Spin-polarized electrons in a Landau level at ν = 1/3 with V₁, V₃, V₅ and V₇ repulsion: bounds in the thermodynamic limit

Spin-polarized electrons are restricted to a Landau level of the infinite plane, at filling ν = 1/3. Pairs of relative angular momentum m have the energies V₁ = 1, V₃ = 0.75, V₅ = 0.5 and V₇ = 0.25, and the others none. The magnetic length is 1. Bound e, the least energy per particle of a translation-invariant state.

Bounds are rounded outwards (lower ones down, upper ones up). Gaps come from the printed numbers.

Uniform Hartree–Fock has e₀ = 2ν Σ V_m = 5/3. Fourier components b_G of the local filling add Σ b_G² U(G)/(2ν), where U = 4 Σ V_m L_m(G²) exp(−G²/2) = (10 − 30 G² + 25 G⁴ − (29/3) G⁶ + (15/8) G⁸ − (23/120) G¹⁰ + (7/720) G¹² − (1/5040) G¹⁴) exp(−G²/2). These periodic states (the crystals are triangular), averaged over translations, bound e from above. Each shows its first shells with |b_G| > 0.002, with U at the unrounded G, and r collects the other shells and the rounding.
Stripes of wave number 1.05, G ≈ 1.05, 2.10, 4.20: e₀ + (3/2)·[2·0.276²·(−1.825) + 2·0.138²·(−1.170) + 2·0.069²·(−0.613) + r] ≤ 1.173, with r ≈ −0.0009.
Electron crystal, G ≈ 1.56, 2.69, 3.11: e₀ + (3/2)·[6·0.182²·(−0.876) + 6·0.055²·(−0.882) + 6·0.029²·(−0.907) + r] ≤ 1.375, with r ≈ −4×10⁻⁵.
Two-electron bubbles, G ≈ 1.10, 1.90, 2.20: e₀ + (3/2)·[6·0.172²·(−1.787) + 6·0.013²·(−1.059) + 6·0.021²·(−1.163) + r] ≤ 1.134, with r ≈ −0.034.
Three-electron bubbles, G ≈ 0.90, 1.56, 1.80: e₀ + (3/2)·[6·0.170²·(−1.519) + 6·0.006²·(−0.876) + 6·0.027²·(−0.956) + r] ≤ 1.210, with r ≈ −0.037.

The pair projector on m has the Fourier transform 4π L_m(q²) exp(−q²/2), with Laguerre's L_m. A positive-definite interaction costs at least its Hartree energy less its self-energy, which for that projector is ν − (−1)^m per particle. Pairs with even m don't occur, so their energies can be changed freely, and the others can be lowered. So use any pair energies w_m with w_m ≤ V_m for odd m and P(x) = Σ w_m L_m(x) ≥ 0 for x = q² ≥ 0. Then e ≥ −(2/3) Σ_even w_m + (4/3) Σ_odd w_m.
With w₀, …, w₆ = 1.701, 1, 0.829, 0.591, 0.429, 0.232, 0.115, Σ w_m L_m(x) = 4.897 − 7.997 x + 9.221 x²/2! − 6.927 x³/3! + 3.314 x⁴/4! − 0.922 x⁵/5! + 0.115 x⁶/6!. An exact root count shows P ≥ 0, with local minima of 0.00061 at q ≈ 1.29, 0.017 at q ≈ 2.60 and 0.49 at q ≈ 3.95. So e ≥ (−2/3)·3.074 + (4/3)·1.823 ≥ 0.381.
With w₀, …, w₈ = 1.7584, 1, 0.9087, 0.75, 0.6598, 0.5, 0.3678, 0.2045, 0.0994, Σ w_m L_m(x) = 6.2486 − 14.6401 x + 24.7122 x²/2! − 28.4691 x³/3! + 22.7923 x⁴/4! − 12.5677 x⁵/5! + 4.5825 x⁶/6! − 0.9997 x⁷/7! + 0.0994 x⁸/8!. An exact root count shows P ≥ 0, with local minima of 0.00014 at q ≈ 1.09, 0.00058 at q ≈ 2.28, 0.011 at q ≈ 3.42 and 1.1 at q ≈ 4.70. So e ≥ (−2/3)·3.7941 + (4/3)·2.4545 ≥ 0.743.

The table gives the best such bound, with w_m to six places, as more m are used, so its rows are separate certificates that can beat the more coarsely rounded working above. It also describes the dual optimum (uncertified): the rings where P = 0, which carry all its structure factor, and its pairs per particle in each channel, which would be 2/3 without correlations.
m ≤ | e ≥ | gap | first rings, q | pairs, m = 1, 3, … | time
0 | 0.000 | 213% | – | – | 6 ms
2 | 0.000 | 213% | – | – | 70 ms
4 | 0.000 | 213% | – | – | 0.2 s
6 | 0.384 | 141% | 1.28, 2.60, 3.96 | 0.38, 0, 0 | 0.3 s
8 | 0.743 | 73% | 1.08, 2.28, 3.42 | 0.59, 0.19, 0.01, 0 | 0.3 s
12 | 0.748 | 72% | 1.09, 2.28, 3.41 | 0.57, 0.20, 0.06, 0 | 0.2 s
20 | 0.765 | 69% | 1.08, 2.26, 3.36 | 0.59, 0.21, 0.03, 0 | 0.4 s
32 | 0.777 | 67% | 1.08, 2.25, 3.32 | 0.59, 0.21, 0.06, 0 | 0.6 s
So 0.777 ≤ e ≤ 1.134, with the lower bound from the row m ≤ 32, whose own certificate isn't printed. Gaps are shares of e₀ − 1.134 ≈ 0.533, and include the trial state's error.

Other fillings, with m ≤ 20:
ν | e ≥ | e ≤ | best state tried
1/6 | 0.000 | 0.193 | electron crystal
1/4 | 0.284 | 0.683 | two-electron bubbles
2/5 | 1.178 | 1.534 | three-electron bubbles
1/2 | 1.797 | 2.108 | stripes of wave number 1.05